Bounds on the magnetization curve of the spin-1/2 Heisenberg antiferromagnet on the square-kagome lattice with the short diagonals of its octagons, J = (1/3, 1, 1, 1)

Spins 1/2 sit on the infinite square-kagome lattice with the short diagonals of its octagons. Its 2D cell has six sites (A1, A2, B1 to B4), and B2(1,0) is B2 shifted by (1,0) cells. Each cell's 20 bonds form four symmetry classes:
class 1, J₁ = 1/3: A1–B1, A1–B2, A1–B3, A1–B4, A2–B1, A2–B2(1,0), A2–B3(1,−1), A2–B4(0,−1) (making a connected net)
class 2, J₂ = 1: B1–B2, B1–B4(0,−1), B2–B3(0,−1), B3–B4 (making squares)
class 3, J₃ = 1: A1–A2, A1–A2(−1,0), A1–A2(0,1), A1–A2(−1,1) (short diagonals, making a connected net)
class 4, J₄ = 1: B1–B2(1,0), B1–B4, B2–B3, B3–B4(−1,0) (short diagonals, making squares)
H = Σ J Sᵢ·Sⱼ − h Σ Sᶻᵢ counts each bond once, with ħ = 1. Bound the ground-state energy per site e at every h ≥ 0, and the field h* at which all spins become polarized.

Decimal bounds and ranges are rounded outwards (lower ends down, upper ends up). Gaps come from the rounded bounds.

Let c₁, c₂, c₃, c₄ be the mean of ⟨S·S⟩ over each class, and m that of ⟨Sᶻ⟩, which by site letter is m = (1/3)m(A) + (2/3)m(B). Then e = (4/9)c₁ + (2/3)c₂ + (2/3)c₃ + (2/3)c₄ − hm. A piece with total spin T has Tᶻ ≤ T, so any rising line under its levels, plotted against T, is an operator inequality in Tᶻ. Averaged over the piece's symmetry copies, it holds for these means in any state. S₁, S₂, … are a piece's spins as listed, and a sum of spins shares its letter with its quantum number.

The bond A1–B1 has levels −3/4, 1/4 at T = 0, 1, so c₁ ≥ max[−3/4, m(A) + m(B) − 3/4].
The bond B1–B2 likewise gives c₂ ≥ max[−3/4, 2m(B) − 3/4].
The bond A1–A2 likewise gives c₃ ≥ max[−3/4, 2m(A) − 3/4].
The bond B1–B2(1,0) likewise gives c₄ ≥ max[−3/4, 2m(B) − 3/4].
(a) On the square pyramid {A1, B1, B3, B2, B4}, K = S₂+S₃, L = S₄+S₅ and T = S₁+K+L give S₁·K + S₁·L + K·L = (1/2)T(T+1) − (1/2)L(L+1) − (1/2)K(K+1) − 3/8. Its lowest level for each T is −2, −1/2, 2 at T = 1/2, 3/2, 5/2, and Tᶻ averages to m(A) + 4m(B). So
  4c₁ + 2c₂ + 2c₄ ≥ max[−2, (3/2)m(A) + 6m(B) − 11/4, (5/2)m(A) + 10m(B) − 17/4].
(b) On the four-arm star {B1, B2, B4, B2(1,0), B4(0,−1)}, K = S₂+S₃+S₄+S₅ and T = S₁+K give S₁·K = (1/2)T(T+1) − (1/2)K(K+1) − 3/8. Its lowest level for each T is −1, −3/2, 1 at T = 1/2, 3/2, 5/2, and Tᶻ averages to 5m(B). So
  2c₂ + 2c₄ ≥ max[−3/2, (25/2)m(B) − 21/4].
(c) The four-arm star {A1, A2, A2(−1,0), A2(0,1), A2(−1,1)} has the levels of (b), and Tᶻ averages to 5m(A). So
  4c₃ ≥ max[−3/2, (25/2)m(A) − 21/4].

Minimizing e under these, with c₁ ≤ 1/4, c₂ ≤ 1/4, c₃ ≤ 1/4, c₄ ≤ 1/4, |m(A)| ≤ 1/2 and |m(B)| ≤ 1/2, gives a broken line:
h | optimal c₁, c₂, c₃, c₄ | optimal m(A), m(B) | e ≥
0 to 1 | −1/8, −5/32, −3/8, −19/32 | 3/16, 5/64 | −29/36 − (11/96)h
1 to 11/3 | 5/128, −3/8, −3/8, −3/8 | 3/16, 3/16 | −211/288 − (3/16)h
11/3 to 13/3 | −1/32, −3/32, −3/8, −3/32 | 3/16, 21/64 | −7/18 − (9/32)h
13/3 to 29/6 | 7/128, 1/4, −3/8, 1/4 | 3/16, 1/2 | 31/288 − (19/48)h
above 29/6 | 1/4, 1/4, 1/4, 1/4 | 1/2, 1/2 | 11/18 − (1/2)h
As e is concave in h, and its slope is at least −1/2, only the corners need proof, each by a positive combination of the inequalities:
  h = 0: e = (2/9)(2c₁ + c₂ + c₄) + (4/9)(c₂ + c₄) + (2/3)c₃ ≥ −2/9 − 1/3 − 1/4 = −29/36
  h = 1: e = (1/12)(c₃ − 2m(A)) + (1/18)(8c₁ + 4c₂ + 4c₄ − 3m(A) − 12m(B)) + (4/9)(c₂ + c₄) + (7/12)c₃ ≥ −1/16 − 11/36 − 1/3 − 7/32 = −265/288
  h = 11/3: e = (4/9)(c₂ − 2m(B)) + (19/36)(c₃ − 2m(A)) + (4/9)(c₄ − 2m(B)) + (1/18)(8c₁ + 4c₂ + 4c₄ − 3m(A) − 12m(B)) + (5/36)c₃ ≥ −1/3 − 19/48 − 1/3 − 11/36 − 5/96 = −409/288
  h = 13/3: e = (4/9)(c₂ − 2m(B)) + (7/12)(c₃ − 2m(A)) + (4/9)(c₄ − 2m(B)) + (1/18)(8c₁ + 4c₂ + 4c₄ − 5m(A) − 20m(B)) + (1/12)c₃ ≥ −1/3 − 7/16 − 1/3 − 17/36 − 1/32 = −463/288
  h = 29/6: e = (1/3)(−m(B)) + (4/9)(c₂ − 2m(B)) + (2/3)(c₃ − 2m(A)) + (4/9)(c₄ − 2m(B)) + (1/18)(8c₁ + 4c₂ + 4c₄ − 5m(A) − 20m(B)) ≥ −1/6 − 1/3 − 1/2 − 1/3 − 17/36 = −65/36

Trial states give upper bounds. In the cone state the spins have azimuth 0° at A1, 180° at A2, 0° at B1, 180° at B2, 0° at B3, 180° at B4 in every cell, and one polar angle θ. So e ≤ −(1/2) sin²θ + (11/18) cos²θ − (1/2)h cos θ, which is least at cos θ = (9/40)h, up to 1.
State 1 has A1, B1 and B3 down and the rest up: c₁ = 0, c₂ = −1/4, c₃ = −1/4, c₄ = −1/4 and m = 0, so e ≤ −1/2.
State 2 has all spins up: c₁ = 1/4, c₂ = 1/4, c₃ = 1/4, c₄ = 1/4 and m = 1/2, so e ≤ 11/18 − (1/2)h.

The pieces are added one at a time below. Gaps are relative to 0.500, the size of the trial energy at h = 0. The last column is what the inequalities allow once e is at most the trial energy, before that is rounded.
h | e ≥ from bonds | with (a) | with (b) | with (c) | e ≤ | gap | m over its saturated value
0 | −1.834 | −1.389 | −1.056 | −0.806 | −0.500 (state 1) | 61% | ≤ 0.51
1 | −1.834 | −1.389 | −1.139 | −0.921 | −0.556 (cone) | 73% | ≤ 0.64
2 | −1.834 | −1.389 | −1.264 | −1.108 | −0.725 (cone) | 77% | ≤ 0.76
3 | −1.834 | −1.417 | −1.389 | −1.296 | −1.006 (cone) | 58% | 0.13 to 0.88
4 | −1.834 | −1.556 | −1.556 | −1.514 | −1.400 (cone) | 23% | 0.31 to 0.98

Above h = 29/6 the lower bound equals the polarized state's energy, so h* ≤ 29/6. The cone is lower than that state up to h = 40/9. Small tilts εu, with u = −1, 1, 0, 0, 0, 0 on A1, A2, B1, B2, B3, B4, do better. As Σ(uᵢ − uⱼ)² is 8, 0, 16 and 0 by class, they change a cell's energy by ε²/2 times hΣSᵢuᵢ² − ΣJSᵢSⱼ(uᵢ − uⱼ)² = h − 14/3, which is negative for h < 14/3. So 4.666 ≤ h* ≤ 4.834.